Heat-bath dynamics of the 5-state Potts chain

Each site of an infinite chain has one of the colours a, b, c, d, e. A configuration's weight has a factor 1/2 for each pair of equal neighbours and 4 for each a. At rate 1 each site is redrawn given all the others. Bound the generator's gap Δ in equilibrium.

All bounds are rounded outwards (lower ones down, upper ones up). The percentage width comes from the printed bounds, as does the percentage after “at least”, which is rounded down.

Minus the generator is H = Σhᵢ, with projectors hᵢ = 1 − (conditional average over site i). In each context, with a dot for that site, the odds of a:b:c:d:e are
1:1:1:1:1 in a·a
4:1:2:2:2 in a·b b·a
4:2:1:2:2 in a·c c·a
4:2:2:1:2 in a·d d·a
4:2:2:2:1 in a·e e·a
16:1:4:4:4 in b·b
8:1:1:2:2 in b·c c·b
8:1:2:1:2 in b·d d·b
8:1:2:2:1 in b·e e·b
16:4:1:4:4 in c·c
8:2:1:1:2 in c·d d·c
8:2:1:2:1 in c·e e·c
16:4:4:1:4 in d·d
8:2:2:1:1 in d·e e·d
16:4:4:4:1 in e·e

Path coupling gives Δ ≥ κ if a one-site difference between two copies always heals faster, by κ, than it spreads. The difference heals at rate 1, and spreads at the total variation by which it shifts a neighbour's law. When the site beyond is a, b, c, d, e, that is:
difference | either side | worst total
a/b | 9/55, 60/319, 16/77, 16/77, 16/77 | 32/77
a/c | 9/55, 16/77, 60/319, 16/77, 16/77 | 32/77
a/d | 9/55, 16/77, 16/77, 60/319, 16/77 | 32/77
a/e | 9/55, 16/77, 16/77, 16/77, 60/319 | 32/77
b/c | 1/11, 27/406, 27/406, 1/14, 1/14 | 2/11
b/d | 1/11, 27/406, 1/14, 27/406, 1/14 | 2/11
b/e | 1/11, 27/406, 1/14, 1/14, 27/406 | 2/11
c/d | 1/11, 1/14, 27/406, 27/406, 1/14 | 2/11
c/e | 1/11, 1/14, 27/406, 1/14, 27/406 | 2/11
d/e | 1/11, 1/14, 1/14, 27/406, 27/406 | 2/11
So κ = 1 − 32/77 = 45/77.

H² is H plus anticommutators, and only nearby ones can be negative. They obey {hᵢ,hⱼ} ≥ −c(hᵢ + hⱼ), with c the largest canonical correlation below 1 between the two sites, given the rest. The leading cases, one for each nonzero value:
context | joint weights | c²
a··a | [[4,4,4,4,4], [4,1,2,2,2], [4,2,1,2,2], [4,2,2,1,2], [4,2,2,2,1]] | (121x − 1)³(3025x − 81) = 0, x = 81/3025
a··b | [[16,4,8,8,8], [16,1,4,4,4], [16,2,2,4,4], [16,2,4,2,4], [16,2,4,4,2]] | 0.0334
b··b | [[64,16,32,32,32], [16,1,4,4,4], [32,4,4,8,8], [32,4,8,4,8], [32,4,8,8,4]] | 0.0422
b··c | [[32,16,8,16,16], [8,1,1,2,2], [16,4,1,4,4], [16,4,2,2,4], [16,4,2,4,2]] | 0.0412
So c ≤ 0.206: H² ≥ (1 − 2c)H gives Δ ≥ 0.588.

The transfer matrix on a, b, c, d, e is [[4,2,2,2,2], [8,1,2,2,2], [8,2,1,2,2], [8,2,2,1,2], [8,2,2,2,1]]/2. From (2x + 1)³(2x² − 11x − 18) = 0 its top eigenvalue is (11 + √265)/4, with left vector (1, 0.3012, 0.3012, 0.3012, 0.3012) and right (1, 1.205, 1.205, 1.205, 1.205). Unrounded, these give P(a) = 0.408, P(b) = 0.148, P(c) = 0.148, P(d) = 0.148, P(e) = 0.148.

Upper bounds. A test function Σₓe^(ikx)uₓ gives Δ ≤ f/S, its Dirichlet form over its variance, per site. Below, [w] is 1 where the string w occurs and 0 elsewhere. S is the Fourier sum of the covariances at all distances, and both come from unrounded values. The best few distinct bounds from each length of string, with k the best multiple of π/2 or π/3 for each u:
u | mean | covariance at distance 0, 1, … | k | S | f | Δ ≤
[a] | 0.408 | 0.242, −0.0467, 0.00904 | π | 0.3574 | 0.2240 | 0.627
[b] | 0.148 | 0.126, −0.0111, 0.00116 | π | 0.1509 | 0.1238 | 0.821
[a] − [b] | 0.260 | 0.488, −0.0812, 0.0147 | π | 0.687 | 0.460 | 0.670
[b] − [c] | 0 | 0.296, −0.0217, 0.00159 | π | 0.3429 | 0.2927 | 0.854
[aa] | 0.120 | 0.105, 0.0208, −0.00402 | π/2 | 0.1131 | 0.1637 | 1.45
[ab] | 0.0721 | 0.0669, −0.00519, 0.00100 | π | 0.0797 | 0.0982 | 1.24
Optimizing u on 2, 3, 4 sites (20, 100, 500 parameters, 1 s) gives Δ ≤ 0.6267, 0.6264, 0.6264 at k = π.

Lower bounds. Let εₘ be the least nonzero level of m consecutive terms with the worst fixed boundary. Terms more than 1 apart commute, so their products are ≥ 0, and ‖h‖ ≤ 1. Squaring the block and adding its translates, as Knabe did, then gives Δ ≥ (mεₘ − 1)/(m − 1). Gosset and Mozgunov's weights j(m + 1 − j) on the terms give (25/18)(ε₃ − 3/10) at m = 3. A semidefinite program also finds a γ for which H² − γH splits into positive m-term pieces and positive distant products, so Δ ≥ γ.
m | largest matrix | εₘ ≥ | that boundary | Knabe | Gosset–Mozgunov | unknowns in the program | γ | seconds
2 | 25 | 0.7944 | b…b | 0.5888 | 0.5888 | 250 | 0.6212 | 0.2
3 | 125 | 0.7263 | b…b | 0.589 | 0.592 | – | not run | 0.1

So 0.6212 ≤ Δ ≤ 0.6264, a width of 0.83% of the upper bound. The level ε₃ exceeds Δ by at least 15%.